Bounding an observable with 2-RDM conditions: 3 electrons in 5 orbitals of BeS⁻ at 2.15 Å

BeS⁻, with its nuclei 2.15 Å apart along z. We keep 3 electrons in 5 localized ROHF/cc-pVDZ orbitals of the doublet, and freeze the other 18. Filled in the mean field: 1 = σ(Be–S). Half filled: 2 = sp(Be). Empty: 3 = px(Be), 4 = py(Be), 5 = σ*(Be–S).

H = Σ h_pq E_pq + ½ Σ (pq|rs)(E_pq E_rs − δ_qr E_ps), where E_pq = a_p†a_q + b_p†b_q, and a and b annihilate up and down electrons. Our bounds are for this finite model, defined by these rounded integrals, with h_pq = h_qp, (pq|rs) = (qp|rs) = (rs|pq) and all others zero. All energies are in millihartree.
h11 = −1052, h22 = −599, h33 = −553, h44 = −553, h55 = −455, h12 = 30, h15 = −4, h25 = −47
(11|11) = 493, (11|22) = 248, (11|33) = 307, (11|44) = 307, (11|55) = 409, (22|22) = 366, (22|33) = 307, (22|44) = 307, (22|55) = 267, (33|33) = 345, (33|44) = 312, (33|55) = 309, (44|44) = 345, (44|55) = 309, (55|55) = 375
(12|12) = 23, (13|13) = 20, (14|14) = 20, (15|15) = 80, (23|23) = 40, (24|24) = 40, (25|25) = 26, (34|34) = 17, (35|35) = 26, (45|45) = 26
(11|12) = −57, (11|15) = −32, (11|25) = 37, (22|12) = 27, (22|15) = 28, (22|25) = −42, (33|12) = 10, (33|15) = 37, (33|25) = −5, (44|12) = 10, (44|15) = 37, (44|25) = −5, (55|12) = −31, (55|15) = −7, (55|25) = 20
(12|15) = 26, (12|25) = −17, (13|23) = 20, (13|35) = 17, (14|24) = 20, (14|45) = 17, (15|25) = −20, (23|35) = 15, (24|45) = 15

We want two-sided bounds on A = n1, the number of electrons in σ(Be–S), in the lowest doublet. Which conditions matter for it? The variational 2-RDM (two-electron reduced density matrix) lower bound, or bootstrap, is a semidefinite program. Its unknowns are the one- and two-body moments (expectation values), and it minimizes ⟨H⟩ under conditions that the true state meets. The moments that it finds, the minimizer, need not be those of any state. They can be taken real, and averaged over spin rotations and the changes of orbitals' signs that leave H unchanged. For an open shell, averaging over rotations makes the program smaller but the bound weaker. We start with the sum rules ⟨N⟩ = 3, ⟨E_pq N⟩ = 3⟨E_pq⟩ and ⟨S²⟩ = ¾, and with ⟨O†O⟩ ≥ 0 for every O that removes two electrons (the P condition), adds two (Q) or moves one (G). To bound A, we minimize ⟨A⟩ or ⟨−A⟩ instead, with the ceiling ⟨H⟩ ≤ −1747.78, which is just above the energy of the trial state. At each step we try further conditions, going on to larger ones, up to a limit, if none gains much. We shortlist them by their results, and from that list keep the cheapest that narrows the range at least half as much as the best. Tables also give the gain in the energy bound.

For orbital 1, say, n1 = E11, m1 = 2 − n1, q1 = n1 − 1, S1 is its spin, and s1 and d1 project on single and double occupation. A configuration lists the number of electrons in each orbital. We compare with a trial state, here the lowest doublet eigenvector, at −1747.789. Its main configurations, with their weights rounded down, are 21000 98.5%, 01002 0.52%, 11001 0.24%, 10200 0.18%, 10020 0.18%, 02001 0.09%. Numbers are computed in floating point unless they are called proved. Proved bounds are rounded outwards. Unproved energies and gains can be off by 1 in their last digit, as we round them so that they add up. Working uses the printed numbers, an expectation value given without working uses the unrounded moments, and a 0 may be a small number rounded.

The trial state has ⟨A⟩ = 1.97794. Adding λA to H, made Hermitian, would change its energy by λ⟨A⟩ − ½χλ² to second order, with χ = 0.0973 per hartree. So actual states with a small extra energy g can shift ⟨A⟩ by about √(2χg). P, Q and G bound the energy by −1748.623, which is g = 0.843 below the ceiling, and that suggests a range of ±0.01281. Diagonalizing H + λA for all λ shows that actual doublet states within that g shift it by −0.01493 and +0.01083 at most.

Step 1. The range is 1.96208 to 1.98852, a width of 0.02644. We always look at the end that is further from the trial state's value. Here that is the lower end, the minimizer of ⟨A⟩. We show a few of the moments, rounded, in units of 10⁻⁴. We mostly pick ones that differ a lot from the trial state's, or that A or a test below depends on.
moment | meaning | trial state | minimizer
d4 | py(Be) doubly occupied | 24 | 46
m1 | holes in σ(Be–S) | 221 | 379
n1 | electrons in σ(Be–S) | 19779 | 19621
n5 | electrons in σ*(Be–S) | 155 | 248
S1·S3 | spin correlation of σ(Be–S) and px(Be) | 0 | 4
E21 | an electron from σ(Be–S) to sp(Be) | 296 | 627
E51² | a pair from σ(Be–S) to σ*(Be–S) | −1443 | −1834
Against the trial state, the minimizer changes the terms of H that move no electrons by +8.42. Among the others, it saves most on moving a pair from σ(Be–S) to σ*(Be–S) (−3.12), then an electron from σ(Be–S) to σ*(Be–S) (−1.23).

In the first two steps we search separately for broken equations ⟨[H, E_pq]⟩ = 0, and may reserve a numbered test for one of them, even if other kinds of test promise more. To find the other numbered tests, we scan thousands of simple inequalities at the minimizer, and pick a few that it breaks, favouring short ones with a large estimated gain.

(1) An eigenstate's energy doesn't change to first order when sp(Be) is rotated into σ(Be–S), so ⟨[H, E12]⟩ = 0. We write out the commutator's largest terms, with the moments as plain numbers, and add the others last.
⟨[H, E12]⟩ = ⟨27 − 27 s2 − 254 E21 + 105 E21E52 − 72 E21n2 + 20 E51² − 43 E21E51 + …⟩ = 27 − 27(0.9869) − 254(0.0627) + 105(0.0873) − 72(0.0591) + 20(−0.1834) − 43(−0.0419) + 6.65 ≈ −5.88, which is impossible.

(2) While px(Be) holds one electron, the other orbitals have spin 0 or 1, to make ½ in all. Then S3·S = ½(S² + S3² − (S − S3)²) is ¾ or −¼. So S3·S ≤ ¾ s3.
⟨S3·S⟩ = ⟨¾ s3 + S1·S3 + S2·S3 + S3·S4 + S3·S5⟩ = ¾(2) + 4 + 2 + 1 + 2 = 10.5
⟨¾ s3 − S3·S⟩ = ¾(2) − 10.5 = −9, which is impossible. The trial state gives 0.

(3) The spin of σ(Be–S) can couple to py(Be) only while that holds one electron, and S1·S4 is −¾ in a singlet and ¼ in a triplet. So S1·S4 ≤ ¼ s4.
⟨¼ s4 − S1·S4⟩ = ¼(2) − 4 = −3.5, which is impossible. The trial state gives 0.

Erdahl's T1 condition is ⟨O†O + OO†⟩ ≥ 0 for any sum O of products of three annihilators. The three-body terms cancel. T2 is like T1, but for products of a creator followed by two annihilators. Braces limit O to some orbitals. Three sets in braces give the orbitals for each of O's three factors. Doublet or quartet limits O to that spin. The Brillouin conditions are ⟨[H, E_pq]⟩ = 0, which holds in any eigenstate.
A condition's cost is its number of Lagrange multipliers: one for an equation or inequality, and r(r + 1)/2 for each spin block with r rows, which makes 1000 for P, Q and G.
To search for good orbitals for a type of condition, we estimate the gains of many choices for the end that we look at, solve with up to three of the most promising, and list the best for that end. Other candidates may just take the orbitals of a numbered test. In all we solve with 12 conditions, and list 7.
condition | cost | energy gain | least ⟨A⟩ | greatest ⟨A⟩ | width
(2) alone | 1 | 0.008 | 1.96217 | 1.98851 | 0.02634
(1) alone | 1 | 0.000 | 1.96288 | 1.98831 | 0.02543
quartet T2 on {1,2} | 3 | 0.000 | 1.96208 | 1.98852 | 0.02644
Brillouin conditions | 10 | 0.000 | 1.96291 | 1.98829 | 0.02538
(3) for every choice of orbitals | 20 | 0.071 | 1.96281 | 1.98828 | 0.02547
T1 on {1,2,5} | 37 | 0.007 | 1.96212 | 1.98837 | 0.02625
T2 on {1,2}†{1,2,5}{1,2,5} | 192 | 0.360 | 1.96544 | 1.98597 | 0.02053
The Brillouin conditions close 0% of the energy gap, and 4% of the range. We keep T2 on {1,2}†{1,2,5}{1,2,5}.

Step 2. We look at the lower end, the minimizer of ⟨A⟩. The unit is now 10⁻⁵.
moment | meaning | trial state | minimizer
d3 | px(Be) doubly occupied | 235 | 417
m1 | holes in σ(Be–S) | 2206 | 3456
n1 | electrons in σ(Be–S) | 197794 | 196544
S3·S5 | spin correlation of px(Be) and σ*(Be–S) | 0 | 27
E51² | a pair from σ(Be–S) to σ*(Be–S) | −14432 | −16760

(4) An odd number of electrons in σ*(Be–S) leaves a net spin. With Y = n5 − 1 and T = 2 S3 + 2 S4 − S5, Y + 2Tz is odd, so its square is at least 1, and averaging over rotations gives 3Y² + 4T² ≥ 3.
⟨Y²⟩ = ⟨1 − n5 + 2 d5⟩ = 100000 − 2182 + 2(843) = 99504
⟨T²⟩ = ⟨3 s3 + 3 s4 + ¾ s5 + 8 S3·S4 − 4 S3·S5 − 4 S4·S5⟩ = 3(18) + 3(18) + ¾(497) + 8(4) − 4(27) − 4(27) ≈ 297
⟨3Y² + 4T² − 3⟩ = 3(99504) + 4(297) − 300000 = −300, which is impossible. The trial state gives 0.

(5) Let T = S3 + S4, the spin of px(Be) and py(Be), and R = S − T. They must couple to spin ½, so T·S = ½(S² + T² − R²) is 0 if T² = 0, and otherwise has these ranges: T² = ¾, −¼ to ¾; T² = 2, −½ to 1. So T² − T·S ≥ 0.
⟨T·R⟩ = ⟨S1·S3 + S2·S3 + S3·S5 + S1·S4 + S2·S4 + S4·S5⟩ = 13 + 20 + 27 + 13 + 20 + 27 = 120
With T·S = T² + T·R, ⟨T² − T·S⟩ = ⟨−T·R⟩ = −120, which is impossible. The trial state gives 0.

We can ask that a few orbitals have a positive reduced density matrix, with only the electron numbers and spins that the other orbitals can complete. Its higher moments are new unknowns, shared with any other condition on those orbitals.
We solve with 28 conditions, and list 10. From a long list like this one we also drop some at random, but never the best of all for that end.
condition | cost | energy gain | least ⟨A⟩ | greatest ⟨A⟩ | width
(5) alone | 1 | 0.059 | 1.96631 | 1.98537 | 0.01906
(5) for every choice of orbitals | 10 | 0.066 | 1.96635 | 1.98530 | 0.01895
Brillouin conditions | 10 | 0.000 | 1.96594 | 1.98576 | 0.01982
quartet T2 on {1,2,5}†{5}{1,2} | 21 | 0.045 | 1.96690 | 1.98591 | 0.01901
quartet T2 on {1,2,5} | 45 | 0.052 | 1.96703 | 1.98588 | 0.01885
density matrix of {3,4,5} | 70 | 0.020 | 1.96569 | 1.98571 | 0.02002
T2 on {3,4}†{2,5}{3,4} | 172 | 0.077 | 1.96664 | 1.98537 | 0.01873
quartet T2 on {1,2,3,5} | 300 | 0.078 | 1.96742 | 1.98570 | 0.01828
T2 on {1,2,5}†{1,5}{1,2,5} | 345 | 0.194 | 1.96912 | 1.98443 | 0.01531
all of T1 | 875 | 0.095 | 1.96706 | 1.98523 | 0.01817
We keep T2 on {1,2,5}†{1,5}{1,2,5}.

Step 3. We look at the lower end, the minimizer of ⟨A⟩.
moment | meaning | trial state | minimizer
d3 | px(Be) doubly occupied | 235 | 376
m1 | holes in σ(Be–S) | 2206 | 3088
n1 | electrons in σ(Be–S) | 197794 | 196912
s2 | sp(Be) singly occupied | 99369 | 98915
E51² | a pair from σ(Be–S) to σ*(Be–S) | −14432 | −16318

(6) An odd number of electrons in sp(Be) leaves a net spin. With Y = q2 and T = S2 − 2 S3 − 2 S4, Y + 2Tz is odd, so 3Y² + 4T² ≥ 3.
⟨Y²⟩ = ⟨1 − s2⟩ = 100000 − 98915 = 1085
⟨T²⟩ = ⟨¾ s2 + 3 s3 + 3 s4 − 4 S2·S3 − 4 S2·S4 + 8 S3·S4⟩ = ¾(98915) + 3(6) + 3(6) − 4(15) − 4(15) + 8(2) ≈ 74118
⟨3Y² + 4T² − 3⟩ = 3(1085) + 4(74118) − 300000 = −273, which is impossible. The trial state gives 0.

(7) W = S1·S3 − 3 S2·S3 vanishes unless px(Be) has an unpaired electron. If only orbital 1 has one too, W ≥ −¾, and if only 2 has, W ≥ −¾. If both have, W is −½ in the quartet and ½ ± ½√13 in the doublets. So, rounding down, W ≥ −(11/8) s3.
⟨(11/8) s3 + S1·S3 − 3 S2·S3⟩ = (11/8)(6) + 1 − 3(15) ≈ −36, which is impossible. The trial state gives 0.

We solve with 14 conditions, and list 8.
condition | cost | energy gain | least ⟨A⟩ | greatest ⟨A⟩ | width
(7) alone | 1 | 0.005 | 1.96917 | 1.98439 | 0.01522
(6) alone | 1 | 0.010 | 1.96925 | 1.98437 | 0.01512
Brillouin conditions | 10 | 0.000 | 1.96949 | 1.98429 | 0.01480
(6) for every choice of orbitals | 30 | 0.014 | 1.96942 | 1.98434 | 0.01492
T2 on {3,5} | 39 | 0.007 | 1.96919 | 1.98434 | 0.01515
quartet T2 on {1,2,3} | 45 | 0.000 | 1.96912 | 1.98443 | 0.01531
density matrix of {1,2,5} | 70 | 0.219 | 1.97397 | 1.98138 | 0.00741
density matrix of {1,2,3} | 70 | 0.037 | 1.96967 | 1.98400 | 0.01433
We keep the density matrix of {1,2,5}.

T2′ extends T2 by letting each of its two squares add its own single annihilators, on any of the same orbitals, to O.
For comparison, we add whole conditions to P, Q and G in place of ours.
condition | cost | energy gap | width | width with the Brillouin conditions too
all of T1 | 875 | 0.562 | 0.02161 | 0.02077
all of T2′ | 10455 | 0.000 | 0.00276 | 0.00268

For the member of the multiplet with Sz = S, which S₊ annihilates, instead of the average over rotations, P, Q and G alone would cost 2795 and leave an energy gap of 0.000.

For the conditions that we kept, the Lagrange multipliers write A and −A as constants plus terms with nonnegative expectation values (sum-of-squares certificates, too long to print). Rounding them and the trial state, checking in exact arithmetic and rounding the result outwards proves 1.97397 ≤ ⟨A⟩ ≤ 1.98138.